Exactly solvable pieces for the SU(6) Heisenberg model on the kagome lattice with centred triangles, J = (1, 1)

SU(6) spins, each with six colours, sit on the infinite kagome lattice with centred triangles. Its 2D cell has five sites (A1 to A3, B1, B2), and A2(0,1) is A2 shifted by (0,1) cells. Each cell's twelve bonds form two symmetry classes:
class 1, J₁ = 1: A1–A2, A1–A2(0,1), A1–A3, A1–A3(−1,1), A2–A3, A2–A3(−1,0) (making a connected net)
class 2, J₂ = 1: A1–B1, A1–B2(0,1), A2–B1, A2–B2, A3–B1, A3–B2(1,0) (spokes, making a connected net)
H = Σ J Pᵢⱼ counts each bond once, and Pᵢⱼ swaps two sites' colours. Bound the ground-state energy per site, e.

Decimal bounds are rounded outwards (lower ones down, upper ones up). Gaps and percentages come from the printed numbers.

Let pₖ be the mean of ⟨P⟩ over class k. The classes have 6/5 and 6/5 bonds per site, so e = (6/5)p₁ + (6/5)p₂. An operator inequality on a small piece, averaged over its symmetry copies, constrains p₁ and p₂ in any state. Minimizing e under such constraints gives a lower bound. A piece's sites are numbered as listed. The sum C of all swaps within a set equals Σ (column − row) over the boxes of its Young diagram, which has at most six rows, and subsets' diagrams combine by the Littlewood–Richardson rule. Diagrams are given by row lengths, in the order of the C terms.

Single bonds allow −1 ≤ p₁, p₂ ≤ 1, so e ≥ −12/5, with the optimum p = (−1, −1).

Stars.
(a) On the six-arm star {A1, A2, A3, B1, A2(0,1), B2(0,1), A3(−1,1)}, P₁₂+P₁₃+P₁₄+P₁₅+P₁₆+P₁₇ = C(1…7) − C(2…7) has minimum −5, at [2,1⁵] [2,1⁴] (C = −14, −9), and next −4, for example at [2,2,1³] [2,2,1,1] (C = −9, −5). Its bonds 1–2, 1–3, 1–5, 1–7 (class 1) and 1–4, 1–6 (class 2) give 4p₁ + 2p₂ ≥ −5, which the last optimum's −6 violates.
By p₂ ≥ −1 and (a), e = (3/5)p₂ + (3/10)(4p₁ + 2p₂) ≥ −3/5 − 3/2 = −21/10, now at p = (−3/4, −1).

Simplices gain nothing, as p = (−3/4, −1) still satisfies all 3 inequalities kept for these pieces, which aren't listed here.

Complete multipartite pieces gain nothing, as p = (−3/4, −1) still satisfies the one inequality kept for these pieces: 2p₁ + 2p₂ ≥ −4, from equal weights on the square {A1, A2, A3, B1} (opposite corners first).

Pieces with weighted inner bonds.
(b) On the tetrahedron {B1, A1, A2, A3}, 3(P₁₂+P₁₃+P₁₄) − (P₂₃+P₂₄+P₃₄) = 3C(1…4) − 4C(2…4) has minimum −6, at [1⁴] [1³] (C = −6, −3), [2,1,1] [2,1] (C = −2, 0) and [3,1] [3] (C = 2, 3), and next 0. Its bonds 2–3, 2–4, 3–4 (class 1) and 1–2, 1–3, 1–4 (class 2), counted with their weights, give −3p₁ + 9p₂ ≥ −6, which the last optimum's −27/4 violates.
By (a) and (b), e = (12/35)(4p₁ + 2p₂) + (2/35)(−3p₁ + 9p₂) ≥ −12/7 − 12/35 = −72/35, now at p = (−11/14, −13/14).

Trial states give upper bounds.
A group of n sites, antisymmetrized in n colours, has P = −1 inside. Between groups of n and m sites with s colours in common, ⟨P⟩ = s/(nm).
Colour {A1, A2, A3, B1, B2(0,1)} with 1,2,3,4,5 and {B2, A1(0,−1), A2(0,−1), A3(0,−1), B1(0,−1)} with 1,2,3,4,6, and repeat by (1,0) and (1,−2). Then p₁ = (6 × (−1) + 4 × 4/25 + 2 × 1/5)/12 = −31/75 and p₂ = (8 × (−1) + 4 × 4/25)/12 = −46/75, so e ≤ −154/125 = −1.232.
Colour {A1, A2, A3, B1} with 1,2,3,4, {B2, A1(0,−1), A2(0,−1), A3(0,−1), B1(0,−1), B2(0,−1)} with 1,2,3,4,5,6 and {A1(0,1), A2(0,1), A3(0,1), B1(0,1), B2(1,1)} with 1,2,4,5,6, and repeat by (1,0) and (1,−3). Then p₁ = (9 × (−1) + 2 × 3/20 + 5 × 1/6 + 1/5 + 1/4)/18 = −89/216 and p₂ = (12 × (−1) + 3/20 + 4 × 1/6 + 1/5)/18 = −659/1080, so e ≤ −92/75 < −1.2266.
Random colours have e = 2/5, and the first state gains 204/125 on that.

Each row keeps the pieces above it, except in the last column. Gaps run from the exact fractions above to the −154/125 of the first state, relative to that gain.
pieces added | inequalities kept for these pieces (the strongest for each left side) | e ≥ | gap | e ≥ from these and single bonds
single bonds | 4 | −2.4000 | 72% | −2.4000
stars | 6 | −2.1000 | 53% | −2.1000
simplices | 3 | −2.1000 | 53% | −2.4000
complete multipartite pieces | 1 | −2.1000 | 53% | −2.4000
pieces with weighted inner bonds | 38 | −2.0572 | 51% | −2.4000
Of the inequalities kept in all rows together, 45 aren't printed above, as no bound in the table needs them.

So −2.0572 ≤ e ≤ −1.2320. The first state leaves slack 53/25 in (a) and 43/25 in (b). Multiplied by 12/35 and 2/35, that is 88% and 12% of the gap of 722/875. With e ≤ −154/125, single bonds and the lettered inequalities force p₁ ≤ −0.270; −0.929 ≤ p₂ ≤ −0.026. Separable pairs have p₁ ≥ 0 and p₂ ≥ 0, so there are entangled bonds in classes 1 and 2.

Varying J₂ alone needs no new inequality. The bound is then a broken line:
J₂ | optimal p | e ≥
0 to 1/2 | (−1, −1/2) | −6/5 − (3/5)J₂
1/2 to 2 | (−11/14, −13/14) | −33/35 − (39/35)J₂